Density-matrix bounds for H₂PSeH as it twists about P–Se, (6e, 6o)

The model geometry is Cs, with these bond lengths in Å: P–Se 2.27; P–H1, P–H2 1.42; Se–H3 1.47. Angles: H1–P–Se 97°, H3–Se–P 93°. Dihedral: H1–P–Se–H3 133°. From there the two halves turn rigidly about P–Se, until the dihedral H1–P–Se–H3 is θ = 0°, 30°, 60°, 90°, 120°, 150° and 180°. At each point H is the Coulomb Hamiltonian of 6 electrons in the 6 natural orbitals of a singlet CASSCF/cc-pVDZ solution, with 23 inner orbitals kept full. This finite model is defined by its integrals in double precision, and its lower bounds say nothing about the continuum.

Orbitals at 120° (main atomic weights):
1: σ(P–H1); H1 1s 46%, P 3p 45%
2: σ(P–Se, Se–H3); Se 4p 61%, H3 1s 24%
3: σ(P–Se, Se–H3); Se 4p 50%, P 3p 25%
4: σ*(P–Se, Se–H3); Se 4p 47%, P 3p 27%
5: σ*(P–Se, Se–H3); H3 1s 30%, Se 4p 30%, P 3p 14%
6: σ*(P–H1); P 3p 43%, H1 1s 43%

E(θ) is H's lowest singlet eigenvalue, in millihartree (mEh) from −2742.299 hartree. The correlation energy will mean its depth below the restricted Hartree–Fock solution of H that is reached from Φ, the closed-shell determinant of these orbitals with most weight in that state. How do the lower bounds hold up along this path, and do MP2 or coupled cluster fall below them?

Energy bounds are rounded outwards (lower ones down, upper ones up), and MP2, CCSD and CCSD(T) energies towards E. The bounds' gaps, and the percentages that follow, come from the printed numbers.

⟨H⟩ is linear in the one- and two-electron density matrices (the moments), so its minimum under conditions that every state obeys is a lower bound, here certified in interval arithmetic. The minimizing moments are called the optimum. With annihilators a, occupations n = a†a and their total N, ⟨B†B⟩ ≥ 0 for any linear combination B of monomials aa (D), a†a† (Q) or a†a (G). For aaa (T1) or a†aa (T2), the three-electron terms cancel in ⟨B†B + BB†⟩ ≥ 0. The moments are spin-invariant, and obey the sum rules ⟨X(N − 6)⟩ = ⟨XS_z⟩ = 0 for X = 1 or a†a.

Full CI gives the trial state Ψ, which is numerically exact, so the gaps below are the lower bounds' own slack.
θ | natural occupations | weight of Φ | correlation energy | E ≤
0° | 1.98 1.97 1.97 0.03 0.03 0.02 | 0.96 | 46.2 | −40.449
30° | 1.98 1.97 1.97 0.03 0.03 0.02 | 0.96 | 46.0 | −38.818
60° | 1.98 1.97 1.97 0.03 0.03 0.02 | 0.96 | 45.5 | −40.462
90° | 1.98 1.97 1.97 0.03 0.03 0.02 | 0.96 | 45.3 | −43.489
120° | 1.98 1.97 1.97 0.03 0.03 0.02 | 0.96 | 45.4 | −45.634
150° | 1.98 1.97 1.97 0.03 0.03 0.02 | 0.96 | 45.6 | −45.668
180° | 1.98 1.97 1.97 0.03 0.03 0.02 | 0.96 | 45.8 | −43.502

Lower bounds, with each gap as a share of the correlation energy:
θ | DQ | DQG | DQG+T1 | DQG+T1+T2
0° | −95.7 (120%) | −42.73 (4.9%) | −40.738 (0.63%) | −40.467 (0.039%)
30° | −91.6 (115%) | −41.07 (4.9%) | −39.080 (0.57%) | −38.834 (0.035%)
60° | −87.7 (104%) | −42.372 (4.2%) | −40.619 (0.35%) | −40.474 (0.026%)
90° | −86.8 (96%) | −45.132 (3.6%) | −43.584 (0.21%) | −43.497 (0.018%)
120° | −88.2 (94%) | −47.491 (4.1%) | −45.772 (0.30%) | −45.644 (0.022%)
150° | −90.7 (99%) | −48.04 (5.2%) | −45.905 (0.52%) | −45.683 (0.033%)
180° | −90.6 (103%) | −46.21 (5.9%) | −43.804 (0.66%) | −43.519 (0.037%)
mean seconds | 0.1 | 0.3 | 0.5 | 2.8

Next is the DQG optimum, uncertified. An eigenvalue is the least value of a condition's mean square over B with coefficients of norm 1 (– if above −10⁻⁵).
θ | DQG gap | largest difference from Ψ's occupations | T1 eigenvalue | T2 eigenvalue | gap closed by T1
0° | 2.281 | 0.0021 | −0.0030 | −0.0048 | 87%
30° | 2.252 | 0.0020 | −0.0030 | −0.0048 | 88%
60° | 1.910 | 0.0016 | −0.0027 | −0.0043 | 92%
90° | 1.643 | 0.0014 | −0.0026 | −0.0039 | 94%
120° | 1.857 | 0.0013 | −0.0028 | −0.0056 | 93%
150° | 2.372 | 0.0020 | −0.0034 | −0.0051 | 90%
180° | 2.708 | 0.0024 | −0.0037 | −0.0056 | 89%

At 30°, Ψ has the leading weights |222000⟩ 0.960, |211110⟩ 0.0089, |220200⟩ 0.0055 (digits are occupations of that point's natural orbitals, in order). The DQG optimum violates T2, for example on orbitals 1 [σ(P–H1)], 2 [σ(P–Se, P–H, Se–H)], 3 [σ(P–Se, Se–H3)] and 4, 5 [σ*(P–Se, Se–H3)]. Take B₁ = a†₃↓a₄↑a₁↑, B₂ = a†₃↓a₄↑a₂↑ and B₃ = a†₃↓a₅↑a₃↑ (braces are anticommutators).
rounded mean of | Ψ | DQG
{B₁†, B₁} = n₁↑(1−n₃↓)n₄↑ + (1−n₁↑)n₃↓(1−n₄↑) = n₃↓ − n₁↑n₃↓ + n₁↑n₄↑ − n₃↓n₄↑ | 0.0157 | 0.0157
{B₂†, B₂} = n₂↑(1−n₃↓)n₄↑ + (1−n₂↑)n₃↓(1−n₄↑) | 0.0127 | 0.0141
{B₃†, B₃} = n₃↑(1−n₃↓)n₅↑ + (1−n₃↑)n₃↓(1−n₅↑) | 0.0065 | 0.0036
{B₁†, B₂} = [(1−n₃↓)n₄↑ − n₃↓(1−n₄↑)]a†₁↑a₂↑ = −(n₃↓ − n₄↑)a†₁↑a₂↑ | −0.0038 | −0.0019
{B₁†, B₃} = [(1−n₃↓) + n₃↓]a†₁↑a†₄↑a₅↑a₃↑ = a†₁↑a†₄↑a₅↑a₃↑ | 0.0032 | 0.0038
{B₂†, B₃} = [(1−n₃↓) + n₃↓]a†₂↑a†₄↑a₅↑a₃↑ = a†₂↑a†₄↑a₅↑a₃↑ | 0.0070 | 0.0070
For B = B₁ + 2B₂ − 3B₃, the last column gives ⟨B†B + BB†⟩ = 0.0157 + 4×0.0141 + 9×0.0036 − 4×0.0019 − 6×0.0038 − 12×0.0070 = −0.0099, against 0.0066 in Ψ. Alone, this 3×3 block, the better of two tried, gives E ≥ −40.99, closing 3.6% of the gap.

At 120°, Ψ has the leading weights |222000⟩ 0.961, |211110⟩ 0.0094, |022002⟩ 0.0070. The DQG optimum violates T2, for example on orbitals 2, 3 [σ(P–Se, Se–H3)] and 4 [σ*(P–Se, Se–H3)]. Take B₁ = a†₃↓a₄↑a₂↑ and B₂ = a†₂↓a₄↑a₃↑.
rounded mean of | Ψ | DQG
{B₁†, B₁} = n₂↑(1−n₃↓)n₄↑ + (1−n₂↑)n₃↓(1−n₄↑) = n₃↓ − n₂↑n₃↓ + n₂↑n₄↑ − n₃↓n₄↑ | 0.0116 | 0.0143
{B₂†, B₂} = (1−n₂↓)n₃↑n₄↑ + n₂↓(1−n₃↑)(1−n₄↑) | 0.0055 | 0.0044
{B₁†, B₂} = −[n₄↑ + (1−n₄↑)]a†₂↑a†₂↓a₃↓a₃↑ = −a†₂↑a†₂↓a₃↓a₃↑ | −0.0067 | −0.0084
In the last column the cross term's size exceeds the Cauchy–Schwarz limit √(0.0143×0.0044) = 0.0079. For B = B₁ + 2B₂, ⟨B†B + BB†⟩ = 0.0143 + 4×0.0044 − 4×0.0084 = −0.0017, against 0.0068 in Ψ. Alone, this 2×2 block gives E ≥ −47.477, closing 0.8% of the gap.

That optimum also violates T1, for example on orbitals 2, 3 [σ(P–Se, Se–H3)] and 4 [σ*(P–Se, Se–H3)]. Take B₁ = a₄↑a₂↓a₂↑ and B₂ = a₄↑a₃↓a₃↑.
rounded mean of | Ψ | DQG
{B₁†, B₁} = n₂↑n₂↓n₄↑ + (1−n₂↑)(1−n₂↓)(1−n₄↑) = 1 − n₂↑ − n₂↓ − n₄↑ + n₂↑n₂↓ + n₂↑n₄↑ + n₂↓n₄↑ | 0.0119 | 0.0145
{B₂†, B₂} = n₃↑n₃↓n₄↑ + (1−n₃↑)(1−n₃↓)(1−n₄↑) | 0.0051 | 0.0042
{B₁†, B₂} = [n₄↑ + (1−n₄↑)]a†₂↑a†₂↓a₃↓a₃↑ = a†₂↑a†₂↓a₃↓a₃↑ | 0.0067 | 0.0084
In the last column the cross term's size exceeds the Cauchy–Schwarz limit √(0.0145×0.0042) = 0.0078. For B = B₁ − 2B₂, ⟨B†B + BB†⟩ = 0.0145 + 4×0.0042 − 4×0.0084 = −0.0023, against 0.0055 in Ψ. Alone, this 2×2 block gives E ≥ −47.482, closing 0.5% of the gap.

At 180°, where the DQG gap is largest in mEh, Ψ has the leading weights |222000⟩ 0.961, |211110⟩ 0.0093, |220200⟩ 0.0055. The DQG optimum violates T1, for example on orbitals 1 [σ(P–H1)], 2, 3 [σ(P–Se, Se–H3)], 4 [σ*(P–Se, Se–H3)] and 5 [σ*(P–Se, P–H, Se–H)]. Take B₁ = a₄↓a₂↑a₁↑ and B₂ = a₅↓a₃↑a₁↑.
rounded mean of | Ψ | DQG
{B₁†, B₁} = n₁↑n₂↑n₄↓ + (1−n₁↑)(1−n₂↑)(1−n₄↓) = 1 − n₁↑ − n₂↑ − n₄↓ + n₁↑n₂↑ + n₁↑n₄↓ + n₂↑n₄↓ | 0.0088 | 0.0097
{B₂†, B₂} = n₁↑n₃↑n₅↓ + (1−n₁↑)(1−n₃↑)(1−n₅↓) | 0.0062 | 0.0059
{B₁†, B₂} = [n₁↑ + (1−n₁↑)]a†₂↑a†₄↓a₅↓a₃↑ = a†₂↑a†₄↓a₅↓a₃↑ | −0.0070 | −0.0083
In the last column the cross term's size exceeds the Cauchy–Schwarz limit √(0.0097×0.0059) = 0.0076. For B = B₁ + B₂, ⟨B†B + BB†⟩ = 0.0097 + 0.0059 − 2×0.0083 = −0.0010, against 0.0010 in Ψ. Alone, this 2×2 block gives E ≥ −46.18, closing 1.1% of the gap.

That optimum also violates T2, for example on orbitals 4 [σ*(P–Se, Se–H3)], 5 [σ*(P–Se, P–H, Se–H)] and 6 [σ*(P–H1)]. Take B₁ = a†₄↓a₆↑a₅↑, B₂ = a†₅↓a₆↑a₄↑ and B₃ = a†₆↓a₅↑a₄↑.
rounded mean of | Ψ | DQG
{B₁†, B₁} = (1−n₄↓)n₅↑n₆↑ + n₄↓(1−n₅↑)(1−n₆↑) = n₄↓ − n₄↓n₅↑ − n₄↓n₆↑ + n₅↑n₆↑ | 0.0088 | 0.0087
{B₂†, B₂} = n₄↑(1−n₅↓)n₆↑ + (1−n₄↑)n₅↓(1−n₆↑) | 0.0058 | 0.0077
{B₃†, B₃} = n₄↑n₅↑(1−n₆↓) + (1−n₄↑)(1−n₅↑)n₆↓ | 0.0066 | 0.0061
{B₁†, B₂} = −[n₆↑ + (1−n₆↑)]a†₅↑a†₅↓a₄↓a₄↑ = −a†₅↑a†₅↓a₄↓a₄↑ | −0.0064 | −0.0082
{B₁†, B₃} = [n₅↑ + (1−n₅↑)]a†₆↑a†₆↓a₄↓a₄↑ = a†₆↑a†₆↓a₄↓a₄↑ | 0.0016 | 0.0011
{B₂†, B₃} = −[n₄↑ + (1−n₄↑)]a†₆↑a†₆↓a₅↓a₅↑ = −a†₆↑a†₆↓a₅↓a₅↑ | −0.0032 | −0.0048
For B = 2B₁ + 2B₂ + B₃, the last column gives ⟨B†B + BB†⟩ = 4×0.0087 + 4×0.0077 + 0.0061 − 8×0.0082 + 4×0.0011 − 4×0.0048 = −0.0087, against 0.0074 in Ψ. Alone, this 3×3 block gains next to nothing.

MP2, CCSD (iterated from the CISD amplitudes) and CCSD(T) are floating-point values for the same H, on the restricted Hartree–Fock solution that Φ relaxes to.
θ | HOMO–LUMO gap (hartree) | MP2 | CCSD | CCSD(T)
0° | 0.71 | −24.1 | −40.394 | −40.429
30° | 0.71 | −22.5 | −38.765 | −38.798
60° | 0.70 | −24.2 | −40.424 | −40.447
90° | 0.70 | −27.3 | −43.462 | −43.478
120° | 0.70 | −29.4 | −45.602 | −45.620
150° | 0.70 | −29.4 | −45.621 | −45.650
180° | 0.70 | −27.2 | −43.444 | −43.480
All the values shown lie above the upper bounds, and so above E.

One point's lower bound and another's upper bound enclose E(30°) − E(150°), which the trial energies put at 6.85.
conditions | at least | at most | width over that
DQG | −41.07 − (−45.668) = 4.598 | −38.818 − (−48.04) = 9.222 | 68%
DQG+T1 | −39.080 − (−45.668) = 6.588 | −38.818 − (−45.905) = 7.087 | 7.3%
DQG+T1+T2 | −38.834 − (−45.668) = 6.834 | −38.818 − (−45.683) = 6.865 | 0.45%
DQG+T1+T2 proves that 150° is the lowest of these points in this orbital space, whereas DQG+T1 cannot rule out 120°.